Bottom of the lowest band, from local energies, in a square lattice with plane group p4gm

A particle in the infinite continuum has H = −∇² + V, where

V = −4 C₁ + C₂
C₁ = sin 2x sin y − sin x sin 2y
C₂ = cos 4x + cos 4y

Lengths are in units of a/2π and energies of (2πħ/a)²/2m, for a square of side a. Reciprocal vectors G = (h, j) have integer entries, and |G|² = h² + j². Bound the least energy E₀, which is measured from V's mean.

Bounds are rounded outwards (lower ones down, upper ones up). Percentages come from the printed numbers.

Term by term V ≥ −(4×2 + 1×2) = −10, and subdividing the cell proves V ≥ v = −7.92. To improve on E₀ ≥ −7.92, write H = (∇ + ∇S)†·(∇ + ∇S) + ε, with S real and periodic. Here ε = V + ∇²S − |∇S|² is the local energy of exp(−S). The first term is nonnegative and annihilates exp(−S), so min ε ≤ E₀ ≤ max ε (Barta).

Build S from C₁ and C₂. Each symmetrized wave C below has −∇²C = tC, so its coefficient in ∇Cᵢ·∇Cⱼ is that in CᵢCⱼ times (tᵢ + tⱼ − t)/2.

wave | t | size at most
C₁ | 5 | 2
C₂ | 16 | 2
C₃ = cos x cos y | 2 | 1
C₄ = cos 2x + cos 2y | 4 | 2
C₅ = cos 3x cos y + cos x cos 3y | 10 | 2
C₆ = sin 3x sin 2y − sin 2x sin 3y | 13 | 2
C₇ = cos 3x cos 3y | 18 | 1
C₈ = cos 4x cos 2y + cos 2x cos 4y | 20 | 2
C₉ = sin 5x sin 2y − sin 2x sin 5y | 29 | 2
C₁₀ = cos 4x cos 4y | 32 | 1
C₁₁ = sin 6x sin y − sin x sin 6y | 37 | 2
C₁₂ = cos 8x + cos 8y | 64 | 2

C₁² = 1/2 − (1/2) C₃ − (1/4) C₄ + (1/2) C₅ − (1/4) C₂ − (1/2) C₇ + (1/4) C₈, so |∇C₁|² = 5/2 − 2 C₃ − (3/4) C₄ + (3/4) C₂ + 2 C₇ − (5/4) C₈
C₁C₂ = −(1/2) C₁ + (1/2) C₆ − (1/2) C₉ + (1/2) C₁₁, so ∇C₁·∇C₂ = −4 C₁ + 2 C₆ + 2 C₉ − 4 C₁₁
C₂² = 1 + 2 C₁₀ + (1/2) C₁₂, so |∇C₂|² = 16 − 8 C₁₂

For S = s₁C₁ + s₂C₂, ε has mean −2.5 s₁² − 16 s₂², and its terms include C₁ times −4 − 5 s₁ + 8 s₁s₂ and C₂ times 1 − 16 s₂ − 0.75 s₁².

The coefficients −0.8 and 0.0625 would make ∇²S cancel V. Tuned for a term-by-term estimate, S = −0.39 C₁ + 0.055 C₂ gives
ε = −0.42865 − 2.2216 C₁ + 0.005925 C₂ + 0.3042 C₃ + 0.114075 C₄ + 0.0858 C₆ − 0.3042 C₇ + 0.190125 C₈ + 0.0858 C₉ − 0.1716 C₁₁ + 0.0242 C₁₂.
The waves add up to at most 6.407 in size, so E₀ ≥ −6.84.

Tuned for the true minimum, S = −0.52 C₁ + 0.049 C₂ gives
ε = −0.714416 − 1.60384 C₁ + 0.0132 C₂ + 0.5408 C₃ + 0.2028 C₄ + 0.10192 C₆ − 0.5408 C₇ + 0.338 C₈ + 0.10192 C₉ − 0.20384 C₁₁ + 0.019208 C₁₂.
Subdivision proves −3.05 ≤ ε ≤ 1.9 everywhere.

Since min ε is concave in S, it can be maximized numerically, and then proved by subdivision. The listed waves join S in order of their terms' sizes in the last ε above. The shortfall is measured from the upper end of −1.87928 ≤ E₀ ≤ −1.87927, which Ritz's method and a Schur complement give in 441 fully symmetric functions (the ground state is positive, so it has that symmetry).

waves in S | rounded coefficients of C₁, C₂ | E₀ ≥ | relative shortfall | time
C₁ and C₂ | −0.52, 0.049 | −3.05 | 62% | 43 ms
+ C₃, C₈ | −0.65, 0.025 | −2.48 | 32% | 89 ms
+ C₄, C₇, C₁₁ | −0.72, 0.025 | −2.10 | 12% | 93 ms
+ C₅, C₆, C₉, C₁₀, C₁₂ | −0.73, 0.025 | −2.10 | 12% (no gain) | 0.2 s
+ 12 more from the previous row's ε | −0.78, 0.029 | −1.945 | 3.5% | 1.0 s
+ 24 more from the previous row's ε | −0.81, 0.031 | −1.8876 | 0.44% | 6.4 s

Add one wave to C₁ and C₂ and optimize again, for six of the ten others. C₃ with a rounded coefficient of 0.41 gives E₀ ≥ −2.58 (removing 40% of the shortfall), C₄ with −0.068 gives −2.90 (13%), C₆ with 0.041 gives −2.78 (23%), C₇ with −0.060 gives −2.89 (14%), C₈ with 0.041 gives −2.61 (38%) and C₁₁ with −0.0093 gives −2.84 (18%).

Second-order perturbation theory gives −4²×(1/2)/5 − 1²×1/16 ≈ −1.663, which is provably too high, by about 12% of |E₀|.